Raising a lower bound for paired electrons, one operator at a time: 12 electrons in 9 orbitals of carbon disulfide with its S1–C–S3 angle at 180°

Carbon disulfide (CS₂, SMILES S=C=S, with its heavy atoms numbered from the left), with its S1–C–S3 angle set to 180°. It lies along y. Bond lengths in Å: S1–C, C–S3 1.55. We keep 12 electrons in 9 localized RHF/cc-pVDZ orbitals, and freeze the other 26. Filled in the mean field: 1 = σ(S1–C), 2 = s(S1), 3 = πz(S1–C), 4 = πz(C–S3), 5 = πx(S1–C), 6 = πx(C–S3). Empty: 7 = πx*(S1–C–S3), 8 = πz*(S1–C–S3), 9 = σ*(S1–C).

We keep only the states in which every orbital is empty or holds a pair (seniority zero), so that each orbital is a pseudospin. Let b_p remove the pair from orbital p, and n_p = b_p†b_p. Operators on different orbitals commute, b_p b_p = 0 and b_p b_p† = 1 − n_p. Then H = Σ ε_p n_p + Σ_(p<q) [V_pq n_p n_q + K_pq (b_p†b_q + b_q†b_p)], where ε is the energy of a pair, V the repulsion of two pairs and K the exchange integral. It is defined by these rounded values, in millihartree, and any others are zero.
ε1 = −9770, ε2 = −7931, ε3 = −7836, ε4 = −6411, ε5 = −7836, ε6 = −6411, ε7 = −7189, ε8 = −7189, ε9 = −7442
V12 = 1430, V13 = 1704, V14 = 1118, V15 = 1704, V16 = 1118, V17 = 1720, V18 = 1720, V19 = 2073, V23 = 1526, V24 = 688, V25 = 1526, V26 = 688, V27 = 1095, V28 = 1095, V29 = 1557, V34 = 881, V35 = 1513, V36 = 883, V37 = 1291, V38 = 1232, V39 = 1656, V45 = 883, V46 = 1513, V47 = 1291, V48 = 1232, V49 = 1015, V56 = 881, V57 = 1232, V58 = 1291, V59 = 1656, V67 = 1232, V68 = 1291, V69 = 1015, V78 = 1564, V79 = 1564, V89 = 1564
K12 = 10, K13 = 50, K14 = 6, K15 = 50, K16 = 6, K17 = 29, K18 = 29, K19 = 118, K23 = 63, K24 = 2, K25 = 63, K26 = 2, K27 = 27, K28 = 27, K29 = 52, K34 = 14, K35 = 20, K36 = 2, K37 = 8, K38 = 79, K39 = 27, K45 = 2, K46 = 20, K47 = 8, K48 = 79, K49 = 4, K56 = 14, K57 = 79, K58 = 8, K59 = 27, K67 = 79, K68 = 8, K69 = 4, K78 = 17, K79 = 29, K89 = 29

E₀ is the lowest energy of this H for 6 pairs. Leaving out states can only raise the energy, so a lower bound for this H is not one for the whole active space. ⟨H⟩ is linear in the moments, the expectation values of normal-ordered products. As H is real, we can take the state to be real, so that a product and its adjoint have the same moment. Minimizing ⟨H⟩ over all values of the moments that meet a chosen set of necessary conditions is a semidefinite program, and gives a lower bound (the moment or sum-of-squares hierarchy, or bootstrap).

The conditions that we impose are:
- Products of occupations have the moments of some probability distribution over determinants with 6 pairs. Any other moment has the box bounds ±0.5.
- The square O†O has ⟨O†O⟩ ≥ 0 for every real combination O of the operators in a chosen basis, so that their moment matrix ⟨A†B⟩ is positive semidefinite. The basis can hold products of b, b† and n on up to two orbitals. The matrix has a block for each change in the number of pairs: b (with nb), b† (with nb†), b†b (with 1, n and nn), bb and b†b†. A moment enters the program when it first appears in H or in a condition, so a larger basis can bring new unknowns. So we test a candidate on the known part of its matrix, leaving out the operators whose products with it are new moments.

This H is small enough to diagonalize, so we do that first. To make a trial state, we take the main kets of the exact lowest state, and optimize and round their amplitudes. This trial state, which we don't normalize, gives an upper bound. Its kets list the orbitals that hold a pair.
ψ = 500|1 2 3 4 5 6⟩ − 49|1 2 3 4 5 7⟩ − 49|1 2 3 5 6 8⟩ − 48|1 2 3 4 6 7⟩ − 48|1 2 4 5 6 8⟩ − 27|2 3 4 5 6 9⟩ − 12|1 3 4 5 6 9⟩ − 8|1 2 3 4 6 9⟩ − 8|1 2 4 5 6 9⟩ − 6|1 3 4 5 6 7⟩ − 6|2 3 4 5 6 7⟩ − 6|1 3 4 5 6 8⟩ − 6|2 3 4 5 6 8⟩ + 5|1 2 4 5 7 8⟩ + 5|1 2 3 6 7 8⟩ + 4|1 2 3 5 7 8⟩ + 4|1 2 4 6 7 8⟩ − 3|1 2 3 5 6 7⟩ − 3|1 2 3 4 5 8⟩ + 3|2 3 4 5 7 9⟩ + 3|2 3 4 6 7 9⟩ + 3|2 3 5 6 8 9⟩ + 3|2 4 5 6 8 9⟩ + |1 3 4 6 7 9⟩ + |1 4 5 6 8 9⟩
Its energy is U ≈ −28179.586, and its correlation energy, counted from its first ket, is 41. The orbitals hold 1.99, 2.00, 1.98, 1.98, 1.98, 1.98, 0.04, 0.04 and 0.01 electrons. By the gap we mean U minus the lower bound, and by a gain or loss a rise or fall of the lower bound. We also use E₀ to judge our progress and decide when to stop.

We start with these operators in the basis:
Block b†: b1†, b2†, b3†, b4†, b5†, b6†, b7†, b8†, b9†
The bound is then −28246.2.

At each step we look for single operators or small groups that would rule out the current minimizer, and shortlist them, mainly by cheap estimates that use ψ. We try each candidate by solving again, and keep the one that raises the bound most per operator. Those that we show or work through are picked afterwards: the winner, and a sample that favours large gains and violations. Choices are made before rounding, and ties or very near ties are broken arbitrarily. Gains, losses and computed bounds follow from the rounded gaps, so a very small gain or loss shows as zero. Moments, matrix entries, weights and other diagnostics are each rounded from unrounded values, so they can disagree in the last digits, or show as zero when small. Numbers are computed in floating point unless they are called proved. Proved bounds are rounded outwards, and the windows between them come from the printed numbers, as do percentages. By the minimizer we mean the optimal moments, taken near their analytic centre if they aren't unique.

In tables, O combines the new operators, and perhaps some already in the basis, so that its square has a negative average at the minimizer.

Steps 1 to 3, showing only what we keep:
step | gap | add | O | ⟨O†O⟩ | in ψ | gain
1 | 66.6 | n9b7† | n9b7† + 0.4 b9† | −0.24 | 0.17 | 21.4
2 | 45.2 | n9b8† | n9b8† + 0.4 b9† | −0.24 | 0.17 | 19.8
3 | 25.37 | n7b8† | n7b8† + 0.4 b7† | −0.24 | 0.18 | 10.64

The dual solution is a certificate: it writes ⟨H⟩ as the bound plus nonnegative terms, such as weighted squares. A term's slack is its value in ψ, so the slacks add up to the gap and show where the bound, or ψ, falls short. In a tight certificate, an operator's square can therefore have a large weight only if the operator nearly annihilates ψ. A certificate's split into squares isn't unique, so squares that we quote in different places can come from different splits.

Step 4. The gap is 14.73. We try 30 candidates, and show 8.
Terms with most slack, taking at most one from each block: the square of b1† + 0.76 n9b8† + 0.62 n9b7† + 0.36 b3† + … with weight 247 has 6.0.
(a) The minimizer has ⟨b7†b8⟩ = −0.17 (0.00 in ψ; coefficient 34 in ⟨H⟩, counting every term with this moment), ⟨n7⟩ = 0.04, ⟨n8⟩ = 0.01 and ⟨n7n8⟩ = 0.01. For O = n8b7† + 0.9 n7b8†,
⟨O†O⟩ = [⟨n8⟩ − ⟨n7n8⟩] + 0.81[⟨n7⟩ − ⟨n7n8⟩] + 1.8⟨b7†b8⟩ = 0.00 + 0.02 − 0.31 = −0.29, against 0.036 in ψ.
Adding n8b7† would bring in 7 new moments. It gains 3.09.
(b) For O = b7†b8 + 0.9 n7,
⟨O†O⟩ = [⟨n8⟩ − ⟨n7n8⟩] + 0.81⟨n7⟩ + 1.8⟨b7†b8⟩ = 0.00 + 0.03 − 0.31 = −0.28, against 0.036 in ψ.
Adding n7 and b7†b8 gains 2.93.
Gains from other candidates: b9†b7 and b9†b8 → 2.87; b9†b7, b9†b8 and n9 → 6.41; b7, b8 and b9 → 6.41; n7b3† → 0.99; n7b5† → 0.21; n8b5† → 0.29.
We keep n8b7†.

Step 5. The gap is 11.64. We try 30 candidates, and show 10.
The off-diagonal moments that lower the minimizer's energy most, relative to ψ, are ⟨b1†b9⟩ = −0.078 (−0.054 in ψ; coefficient 236 in ⟨H⟩), ⟨b7†b9⟩ = −0.08 (0.00 in ψ; coefficient 58 in ⟨H⟩) and ⟨b8†b9⟩ = −0.08 (0.00 in ψ; coefficient 58 in ⟨H⟩).
The minimizer has ⟨b8†b9⟩ = −0.076 (0.00 in ψ; coefficient 58 in ⟨H⟩), ⟨n8⟩ = 0.02 and ⟨n9⟩ = 0.01. For O = b9 + 0.9 b8,
⟨O†O⟩ = ⟨n9⟩ + 0.81⟨n8⟩ + 1.8⟨b8†b9⟩ = 0.010 + 0.016 − 0.137 = −0.111, against 0.023 in ψ.
Adding b8 and b9 gains 2.34.
Other candidates:
add | O | ⟨O†O⟩ | in ψ | gain
n8, b8†b9 | b8†b9 + 0.9 n8 | −0.11 | 0.023 | 2.34
b9†b8, n9 | n9 + 0.9 b9†b8 | −0.11 | 0.023 | 2.34
b7, b8, b9 | b9 + 0.7 b7 + 0.7 b8 | −0.20 | 0.030 | 3.81
n7b3† | b3† − 0.6 n7b3† + 0.1 b8† | −0.0065 | 0.00034 | 0.31
n7b5† | n7b5† + 0.1 b7† | −0.011 | <0.0001 | 0.34
n8b5† | b5† − 0.6 n8b5† + 0.1 b7† | −0.0065 | 0.00034 | 0.31
n7b6† | n7b6† + 0.1 b7† | −0.0081 | 0.00002 | 0.14
n7b9† | n9b7† + 0.9 n7b9† | −0.11 | 0.023 | 2.38
n8b9† | n9b8† + 0.9 n8b9† | −0.11 | 0.023 | 2.38
We keep n7b9†. The new certificate has n7b9† in the square of n9b7† + 0.3 n7b9† + 0.21 n8b7† + 0.17 n7b8†, with weight 62, and its cross terms with n7b9† supply 38 of the coefficient 58 of ⟨b7†b9⟩ in ⟨H⟩.

Step 6. The gap is 9.26. We try 30 candidates, and show 11.
Terms with most slack: the square of n9b8† + 0.87 b1† + 0.3 b2† + 0.28 b3† + … with weight 323 has 4.3.
(a) The minimizer has ⟨b1†b9⟩ = −0.080 (−0.054 in ψ; coefficient 236 in ⟨H⟩), ⟨n1n9⟩ = 0.0028 (0.0011 in ψ) and ⟨n9⟩ = 0.0028. For O = n9b1† + 0.1 b9†,
⟨O†O⟩ = [⟨n9⟩ − ⟨n1n9⟩] + 0.01[1 − ⟨n9⟩] + 0.2⟨b1†b9⟩ = 0.0000 + 0.0100 − 0.0160 = −0.0060, against 0.0021 in ψ.
Adding n9b1† would bring in 7 new moments. It gains 1.51.
(b) The minimizer has ⟨n7⟩ = 0.030 (0.019 in ψ) and ⟨b1†b9⟩ = −0.080 (−0.054 in ψ; coefficient 236 in ⟨H⟩). For A = b1†b7† and B = b7†b9†,
⟨A†A⟩ = 1 − ⟨n1⟩ − ⟨n7⟩ + ⟨n1n7⟩ = 0
⟨A†B⟩ = ⟨b1†b9⟩ − ⟨n7b1†b9⟩ = −0.078, ⟨B†B⟩ = 1 − ⟨n7⟩ − ⟨n9⟩ + ⟨n7n9⟩ = 0.97
So O = A + 0.1B has ⟨O†O⟩ = −0.0059, against 0.0022 in ψ.
Adding b1†b7† and b7†b9† gains 1.33.
(c) The minimizer has ⟨b8†b9⟩ = −0.052 (0.00 in ψ; coefficient 58 in ⟨H⟩), ⟨n8⟩ = 0.02 and ⟨n8n9⟩ = 0. For O = n9b8† + 0.8 n8b9†,
⟨O†O⟩ = [⟨n9⟩ − ⟨n8n9⟩] + 0.64[⟨n8⟩ − ⟨n8n9⟩] + 1.6⟨b8†b9⟩ = 0.003 + 0.013 − 0.083 = −0.067, against 0.020 in ψ.
Adding n8b9† would bring in 6 new moments. It gains 1.33.
Gains from other candidates: the constant and b1†b9 → 1.50; b7†b8 and b7†b9 → 1.20; b8 and b9 → 1.32; n7b1† → 1.38; n8b2† → 0.05; n7b3† → 0.54; n8b3† → 0.13; n8b6† → 0.62.
We keep n9b1†. To see why n9b1† and b9† go together, note that n9b1†|2 3 4 5 6 9⟩ = b9†|1 2 3 4 5 6⟩. These kets have amplitudes −27 and 500 in ψ, so they cancel in n9b1† + 0.054 b9†. Its square averages to 0.000005 in ψ, against 0.0029 for n9b1† alone. The new certificate has n9b1† in the square of n9b1† − 0.45 b1† + 0.04 b9† + …, with weight 3125, and its cross terms with n9b1† supply 228 of the coefficient 236 of ⟨b1†b9⟩ in ⟨H⟩.

Step 7. The gap is 7.75. We try 30 candidates, and show 10.
(a) The minimizer has ⟨n9b1†b8⟩ = 0.004 (0.000 in ψ; coefficient 0 in ⟨H⟩). For A = n9b8†, B = n9b1†, C = b8† and D = n1b8†,
⟨A†A⟩ = ⟨n9⟩ − ⟨n8n9⟩ = 0.0042
⟨A†B⟩ = ⟨n9b1†b8⟩ = 0.0041, ⟨B†B⟩ = ⟨n9⟩ − ⟨n1n9⟩ = 0.0042
⟨A†C⟩ = ⟨n9⟩ − ⟨n8n9⟩ = 0.0042, ⟨B†C⟩ = ⟨n9b1†b8⟩ = 0.0041, ⟨C†C⟩ = 1 − ⟨n8⟩ = 0.9780
⟨A†D⟩ = ⟨n1n9⟩ − ⟨n1n8n9⟩ = 0, ⟨B†D⟩ = ⟨n9b1†b8⟩ = 0.0041, ⟨C†D⟩ = ⟨n1⟩ − ⟨n1n8⟩ = 0.9738, ⟨D†D⟩ = ⟨n1⟩ − ⟨n1n8⟩ = 0.9738
So O = A − 0.7B − 0.6C + 0.6D has ⟨O†O⟩ = −0.0030, against 0.0031 in ψ.
Adding n1b8† would bring in 9 new moments. It gains 1.01.
(b) The minimizer has ⟨b8†b9⟩ = −0.063 (0.00 in ψ; coefficient 58 in ⟨H⟩), ⟨n8⟩ = 0.02, ⟨n9⟩ = 0.00, ⟨n7n8⟩ = 0.00, ⟨n7n9⟩ = 0.00 and ⟨n7b8†b9⟩ = −0.001. For O = b7†b9 + 0.9 b7†b8,
⟨O†O⟩ = [⟨n9⟩ − ⟨n7n9⟩] + 0.81[⟨n8⟩ − ⟨n7n8⟩] + 1.8[⟨b8†b9⟩ − ⟨n7b8†b9⟩] = 0.000 + 0.016 − 0.112 = −0.096, against 0.023 in ψ.
Adding b7†b8 and b7†b9 gains 1.85.
(c) The minimizer has ⟨n8n9⟩ = 0. For O = n9b8† + 0.9 n8b9†,
⟨O†O⟩ = [⟨n9⟩ − ⟨n8n9⟩] + 0.81[⟨n8⟩ − ⟨n8n9⟩] + 1.8⟨b8†b9⟩ = 0.000 + 0.016 − 0.113 = −0.097, against 0.023 in ψ.
Adding n8b9† would bring in 6 new moments. It gains 2.16.
Gains from other candidates: n8 and b8†b9 → 2.13; b9†b3, b9†b8 and n9 → 2.17; b3, b8 and b9 → 2.14; b8 and b9 → 1.87; n8b1† → 1.04; n8b3† → 0.12; n7b6† → 0.07.
We keep n8b9†. The new certificate has n8b9† in the square of n9b8† + 0.28 n8b9† + 0.2 n9b7† − 0.1 n7b8† + …, with weight 84, and its cross terms with n8b9† supply 47 of the coefficient 58 of ⟨b8†b9⟩ in ⟨H⟩.

Step 8. The gap is 5.59. We try 30 candidates, and show 13.
(a) The minimizer has ⟨n3n7⟩ = 0.0126 (0.019 in ψ), ⟨n7⟩ = 0.0246 (0.019 in ψ), ⟨b3†b8⟩ = −0.104 (−0.094 in ψ; coefficient 158 in ⟨H⟩), ⟨n3⟩ = 0.9880, ⟨n8⟩ = 0.02 and ⟨n7b3†b8⟩ = −0.002. For O = b3† − 0.6 n7b3† + 0.1 b8†,
⟨O†O⟩ = [1 − ⟨n3⟩] + 0.36[⟨n7⟩ − ⟨n3n7⟩] + 0.01[1 − ⟨n8⟩] − 1.2[⟨n7⟩ − ⟨n3n7⟩] + 0.2⟨b3†b8⟩ − 0.12⟨n7b3†b8⟩ = 0.0120 + 0.0043 + 0.0098 − 0.0144 − 0.0208 + 0.0002 = −0.0089, against 0.00034 in ψ.
Adding n7b3† would bring in 8 new moments. It gains 0.71.
(b) The minimizer has ⟨b1†b2⟩ = 0.0023 (0.0015 in ψ; coefficient 20 in ⟨H⟩). For A = b2† and B = n2b1†,
⟨A†A⟩ = 1 − ⟨n2⟩ = 0.0014
⟨A†B⟩ = ⟨b1†b2⟩ = 0.00229, ⟨B†B⟩ = ⟨n2⟩ − ⟨n1n2⟩ = 0.0023
So O = A − 0.8B has ⟨O†O⟩ = −0.00079, against 0.00042 in ψ.
Adding n2b1† would bring in 13 new moments. It gains 0.22.
Gains from other candidates: n5 and b5†b7 → 0.11; n8b3† → 0.11; n9b3† → 0.04; n7b4† → 0.68; n7b5† → 0.11; n8b5† → 0.71; n7b6† → 0.10; b1b9 and b2b9 → 0.34; b4†b7† and b7†b8† → 0.68; b5†b8† and b7†b8† → 0.65; b6†b8† and b7†b8† → 0.68.
We keep n7b3†.

Step 9. The gap is 4.88. We try 31 candidates, and show 8.
Terms with most slack: the square of b2† + 0.84 b5† + 0.51 b3† + 0.43 b4† + … with weight 278 has 0.9; 71⟨n1n2n3n5n6n8⟩ has 0.7; 47⟨n1n2n3n4n5n7⟩ has 0.43.
(a) The minimizer has ⟨n4n7⟩ = 0.0062 (0.019 in ψ), ⟨n4⟩ = 0.988, ⟨n7⟩ = 0.0181, ⟨n8⟩ = 0.03, ⟨b4†b8⟩ = −0.107 and ⟨n7b4†b8⟩ = −0.001. For O = b4† − 0.6 n7b4† + 0.1 b8†,
⟨O†O⟩ = [1 − ⟨n4⟩] + 0.36[⟨n7⟩ − ⟨n4n7⟩] + 0.01[1 − ⟨n8⟩] − 1.2[⟨n7⟩ − ⟨n4n7⟩] + 0.2⟨b4†b8⟩ − 0.12⟨n7b4†b8⟩ = 0.0120 + 0.0043 + 0.0097 − 0.0143 − 0.0214 + 0.0001 = −0.0096, against 0.0001 in ψ.
Adding n7b4† would bring in 7 new moments. It gains 0.93.
(b) The minimizer has ⟨n4n7⟩ = 0.006 (0.019 in ψ). For A = b4†b7† and B = b3†b7†,
⟨A†A⟩ = 1 − ⟨n4⟩ − ⟨n7⟩ + ⟨n4n7⟩ = 0
⟨A†B⟩ = ⟨b3†b4⟩ − ⟨n7b3†b4⟩ = 0.010, ⟨B†B⟩ = 1 − ⟨n3⟩ − ⟨n7⟩ + ⟨n3n7⟩ = 0.010
So O = A − 0.6B has ⟨O†O⟩ = −0.0084, against 0.0017 in ψ.
Adding b3†b7† and b4†b7† gains 0.84.
(c) The minimizer has ⟨n6n7⟩ = 0.0121 (0.0093 in ψ) and ⟨b6†b7⟩ = −0.106 (−0.096 in ψ; coefficient 158 in ⟨H⟩). For O = n7b6† + 0.1 b7†,
⟨O†O⟩ = [⟨n7⟩ − ⟨n6n7⟩] + 0.01[1 − ⟨n7⟩] + 0.2⟨b6†b7⟩ = 0.0060 + 0.0098 − 0.0212 = −0.0054, against 0.00002 in ψ.
Adding n7b6† would bring in 7 new moments. It gains 0.03. The new minimizer satisfies this square mainly by moving ⟨n7⟩ from 0.0181 to 0.0236.
Gains from other candidates: n4 and b4†b8 → 0.29; b8†b1, n8 and b8†b9 → 0.44; n8b1† → 0.14; n8b4† → 0.31; n7b5† → 0.04.
We keep n7b4†.

Step 10. The gap is 3.95. We try 30 candidates, and show 7.
Off the diagonal, the energy is lowered most by ⟨b6†b7⟩ = −0.108 (−0.096 in ψ; coefficient 158 in ⟨H⟩), ⟨b5†b7⟩ = −0.104 (−0.094 in ψ; coefficient 158 in ⟨H⟩), ⟨b2†b9⟩ = −0.033 (−0.023 in ψ; coefficient 104 in ⟨H⟩) and ⟨b5†b9⟩ = −0.029 (−0.015 in ψ; coefficient 54 in ⟨H⟩).
add | O | ⟨O†O⟩ | in ψ | gain
b7†b1, n7, b7†b9 | b7†b9 + 0.3 n7 + 0.06 b7†b1 | −0.0035 | 0.0038 | 0.38
n5b6†, n6b5† | n5b6† − n6b5† | −0.020 | 0.0003 | 0.13
n6b5† | n6b5† − 0.6 b6† | −0.0081 | 0.0016 | 0.13
n8b5† | b5† − 0.6 n8b5† + 0.1 b7† | −0.0078 | 0.00034 | 0.35
n7b6†, n8b6† | n7b6† − 0.6 n8b6† + 0.1 b7† | −0.010 | 0.0001 | 0.46
n8b6† | b6† − 0.6 n8b6† + 0.1 b7† | −0.010 | 0.0001 | 0.45
b6†b8†, b7†b8† | b6†b8† + 0.1 b7†b8† | −0.012 | <0.0001 | 0.45
We keep n8b6†.

Step 11. The gap is 3.50. We try 30 candidates, and show 8.
Terms with most slack: the square of n9b8† + 0.73 n9b7† − 0.56 n7b8† + 0.43 n9b1† + … with weight 86 has 1.6; 38⟨n1n2n3n4n6n7⟩ has 0.34.
add | O | ⟨O†O⟩ | in ψ | gain
1, b5†b7 | b5†b7 + 0.1 | −0.011 | 0.0002 | 0.49
b5, b7, n5b7 | b7 − 0.6 n5b7 + 0.1 b5 | −0.0093 | 0.0017 | 0.50
n2b1† | b2† − 0.8 n2b1† | −0.00066 | 0.00042 | 0.18
n7b1† | b1† − n7b1† + n9b1† + 0.1 b9† | −0.0024 | 0.00025 | 0.07
n7b5† | n7b5† + 0.1 b7† | −0.011 | <0.0001 | 0.51
n8b5† | b5† − 0.6 n8b5† + 0.1 b7† | −0.0088 | 0.00034 | 0.54
n6b8† | n8b6† − 0.7 n7b8† + 0.6 b8† − 0.6 n6b8† | −0.0019 | 0.0049 | 0.12
b5†b8†, b6†b8† | b5†b8† − 0.6 b6†b8† | −0.0091 | 0.0016 | 0.50
We keep n8b5†.

Step 12. The gap is 2.957. We try 29 candidates, and show 10.
(a) The minimizer has ⟨n7⟩ = 0.0216 (0.0187 in ψ) and ⟨n9⟩ = 0.0032 (0.0040 in ψ). For A = b1†, B = n7b1†, C = n9b1† and D = b9†,
⟨A†A⟩ = 1 − ⟨n1⟩ = 0.0037
⟨A†B⟩ = ⟨n7⟩ − ⟨n1n7⟩ = 0.00126, ⟨B†B⟩ = ⟨n7⟩ − ⟨n1n7⟩ = 0.0013
⟨A†C⟩ = ⟨n9⟩ − ⟨n1n9⟩ = 0.00321, ⟨B†C⟩ = ⟨n7n9⟩ − ⟨n1n7n9⟩ = 0.00079, ⟨C†C⟩ = ⟨n9⟩ − ⟨n1n9⟩ = 0.0032
⟨A†D⟩ = ⟨b1†b9⟩ = −0.0566, ⟨B†D⟩ = ⟨n7b1†b9⟩ = −0.0011, ⟨C†D⟩ = ⟨b1†b9⟩ = −0.0566, ⟨D†D⟩ = 1 − ⟨n9⟩ = 1.00
So O = A − B + C + 0.1D has ⟨O†O⟩ = −0.0019, against 0.00025 in ψ.
Adding n7b1† would bring in 6 new moments. It gains 0.066.
(b) The minimizer has ⟨n1n9⟩ = 0 (0.0011 in ψ), ⟨n9b1†b2⟩ = 0.0018 (0.0013 in ψ; coefficient 0 in ⟨H⟩) and ⟨n2n9⟩ = 0.0019 (0.0034 in ψ). For O = b1b9 − 0.6 b2b9,
⟨O†O⟩ = ⟨n1n9⟩ + 0.36⟨n2n9⟩ − 1.2⟨n9b1†b2⟩ = 0.00000 + 0.00068 − 0.00216 = −0.00148, against 0.00077 in ψ.
Adding b1b9 and b2b9 gains 0.283.
(c) The minimizer has ⟨b1†b2⟩ = 0.0022 (0.0015 in ψ; coefficient 20 in ⟨H⟩), ⟨n1⟩ = 0.9963 and ⟨n1n2⟩ = 0.9963. For O = n1b2† − 0.5 b1†,
⟨O†O⟩ = [⟨n1⟩ − ⟨n1n2⟩] + 0.25[1 − ⟨n1⟩] − ⟨b1†b2⟩ = 0.00000 + 0.00093 − 0.00220 = −0.00127, against 0.00010 in ψ.
Adding n1b2† would bring in 17 new moments. It gains 0.191.
Gains from other candidates: b1†b2 and n1n9 → 0.299; n7, b7†b8 and b7†b9 → 0.143; b8†b1, n8 and b8†b9 → 0.309; n2b1† → 0.191; n8b2† → 0.005; n4b7† → 0.018; n7b5† → 0.183.
We keep n1b2†. The new certificate has n1b2† in the square of n1b2† − 0.77 b1† + 0.25 n9b1†, with weight 182.

Step 13. The gap is 2.766. We try 27 candidates, and show 7.
Off the diagonal, the energy is lowered most by ⟨b7†b8⟩ = −0.021 (0.001 in ψ; coefficient 34 in ⟨H⟩), ⟨b3†b9⟩ = −0.028 (−0.015 in ψ; coefficient 54 in ⟨H⟩), ⟨b5†b9⟩ = −0.028 (−0.015 in ψ; coefficient 54 in ⟨H⟩) and ⟨b7†b9⟩ = −0.008 (0.002 in ψ; coefficient 58 in ⟨H⟩).
add | O | ⟨O†O⟩ | in ψ | gain
n1, b2†b9 | b2†b9 + 0.03 n1 | −0.00083 | 0.000054 | 0.206
b9†b7, b9†b8, n9 | n9 + 0.8 b9†b7 + 0.8 b9†b8 | −0.022 | 0.037 | 0.291
b7, b8, b9 | b9 + 0.8 b7 + 0.8 b8 | −0.022 | 0.037 | 0.289
n9b2† | n9b2† + 0.5 n1b2† + 0.04 b9† | −0.0016 | 0.00012 | 0.206
n9b3† | n9b3† + 0.03 b9† | −0.00067 | 0.00025 | 0.017
n7b5† | b5† − n7b5† + 0.03 b9† | −0.00050 | 0.00022 | 0.188
b1b2, b1b9 | b1b9 + 0.03 b1b2 | −0.00083 | 0.00054 | 0.206
We keep n9b2†. Note that n9b2†|1 3 4 5 6 9⟩ = b9†|1 2 3 4 5 6⟩. These kets have amplitudes −12 and 500 in ψ, so they cancel in n9b2† + 0.024 b9†. Its square averages to 0.000011 in ψ, against 0.00056 for n9b2† alone. The new certificate has n9b2† in the square of n9b2† − 0.47 b2† + 0.18 n9b1† + 0.017 b9† + …, with weight 2711, and its cross terms with n9b2† supply 94 of the coefficient 104 of ⟨b2†b9⟩ in ⟨H⟩.

Step 14. The gap is 2.560. We try 25 candidates, and show 11.
Terms with most slack: the square of n9b7† + n9b8† + 0.77 n9b2† + 0.63 n9b1† + … with weight 46 has 1.3.
(a) The minimizer has ⟨n6n8⟩ = 0.0209 (0.0186 in ψ) and ⟨n7b6†b8⟩ = 0.0023 (0.0000 in ψ; coefficient 0 in ⟨H⟩). For A = n8b6†, B = b8†, C = n7b8† and D = n6b8†,
⟨A†A⟩ = ⟨n8⟩ − ⟨n6n8⟩ = 0.00033
⟨A†B⟩ = ⟨b6†b8⟩ = −0.00594, ⟨B†B⟩ = 1 − ⟨n8⟩ = 0.9788
⟨A†C⟩ = ⟨n7b6†b8⟩ = 0.00230, ⟨B†C⟩ = ⟨n7⟩ − ⟨n7n8⟩ = 0.0205, ⟨C†C⟩ = ⟨n7⟩ − ⟨n7n8⟩ = 0.0205
⟨A†D⟩ = ⟨b6†b8⟩ = −0.00594, ⟨B†D⟩ = ⟨n6⟩ − ⟨n6n8⟩ = 0.9689, ⟨C†D⟩ = ⟨n6n7⟩ − ⟨n6n7n8⟩ = 0.0106, ⟨D†D⟩ = ⟨n6⟩ − ⟨n6n8⟩ = 0.9689
So O = A + 0.2B − 0.2C − 0.196D has ⟨O†O⟩ = −0.00021, against 0.00053 in ψ.
Adding n6b8† would bring in 14 new moments. It gains 0.038.
(b) The minimizer has ⟨n8⟩ = 0.0212 (0.0187 in ψ) and ⟨b3†b9⟩ = −0.028 (−0.015 in ψ; coefficient 54 in ⟨H⟩). For A = b3†, B = n8b3† and C = b9†,
⟨A†A⟩ = 1 − ⟨n3⟩ = 0.01056
⟨A†B⟩ = ⟨n8⟩ − ⟨n3n8⟩ = 0.01030, ⟨B†B⟩ = ⟨n8⟩ − ⟨n3n8⟩ = 0.01030
⟨A†C⟩ = ⟨b3†b9⟩ = −0.028, ⟨B†C⟩ = ⟨n8b3†b9⟩ = 0.000, ⟨C†C⟩ = 1 − ⟨n9⟩ = 1.00
So O = A − B + 0.03C has ⟨O†O⟩ = −0.00052, against 0.00022 in ψ.
Adding n8b3† would bring in 8 new moments. It gains 0.196.
Gains from other candidates: n7, b7†b8 and b7†b9 → 0.183; b9†b5, b9†b7 and n9 → 0.124; b9†b7, b9†b8 and n9 → 0.318; b7, b8 and b9 → 0.330; n7b2† → 0.002; n3b7† → 0.035; n4b7† → 0.038; n7b5† → 0.196; n7b6† → 0.011.
We keep n8b3†.

With 14 operators added, the bound is −28181.950 and the gap is 2.364. We stop here to keep the program small.

To see which of the first 13 choices still matter, we take each out of the final basis in turn:
operators | gain when added | loss if removed now
n9b7† | 21.4 | 6.69
n9b8† | 19.8 | 6.62
n7b8† | 10.64 | 2.37
n8b7† | 3.09 | 2.49
n7b9† | 2.38 | 2.82
n9b1† | 1.51 | 1.56
n8b9† | 2.16 | 2.82
n7b3† | 0.71 | 0.237
n7b4† | 0.93 | 0.558
n8b6† | 0.45 | 0.575
n8b5† | 0.54 | 0.558
n1b2† | 0.191 | 0.363
n9b2† | 0.206 | 0.214

The sum-of-squares certificate for the conditions that we chose, rounded to rational numbers and verified in exact arithmetic, proves E₀ ≥ −28181.950. These are some of its main squares:
weight | operator | slack
2255 | n9b1† − 0.6 n9b2† − 0.37 b1† + 0.36 b2† + … | 0.03
1538 | b2† + 0.27 b1† − 0.24 n9b2† − 0.2 n1b2† + … | 0.08
1446 | n8b5† − 0.52 b5† + 0.11 n8b7† − 0.05 b7† + … | 0.11
1388 | n7b4† − 0.54 b4† + 0.11 n7b8† − 0.06 b8† + … | 0.03
1387 | n8b6† − 0.54 b6† + 0.11 n8b7† − 0.06 b7† + … | 0.03
1111 | n7b3† − 0.68 b3† + 0.17 n8b3† + 0.1 n9b7† + … | 0.24
Note that b5†|1 2 3 4 6 7⟩ = b7†|1 2 3 4 5 6⟩. These kets have amplitudes −48 and 500 in ψ, so they cancel in b5† + 0.096 b7†. Its square averages to 0.00026 in ψ, against 0.0093 for b5† alone.
Note that b4†|1 2 3 5 6 8⟩ = b8†|1 2 3 4 5 6⟩. These kets have amplitudes −49 and 500 in ψ, so they cancel in b4† + 0.098 b8†. Its square averages to 0.000052 in ψ, against 0.0094 for b4† alone.
Note that b6†|1 2 3 4 5 7⟩ = b7†|1 2 3 4 5 6⟩. These kets have amplitudes −49 and 500 in ψ, so they cancel in b6† + 0.098 b7†. Its square averages to 0.000052 in ψ, against 0.0094 for b6† alone.

With the trial state, we have proved −28181.950 ≤ E₀ ≤ −28179.585, a window of 2.365, or 5.8% of ψ's correlation energy. Our earlier diagonalization gave E₀ ≈ −28179.727, so the lower bound is off by 2.223 and the upper by 0.142.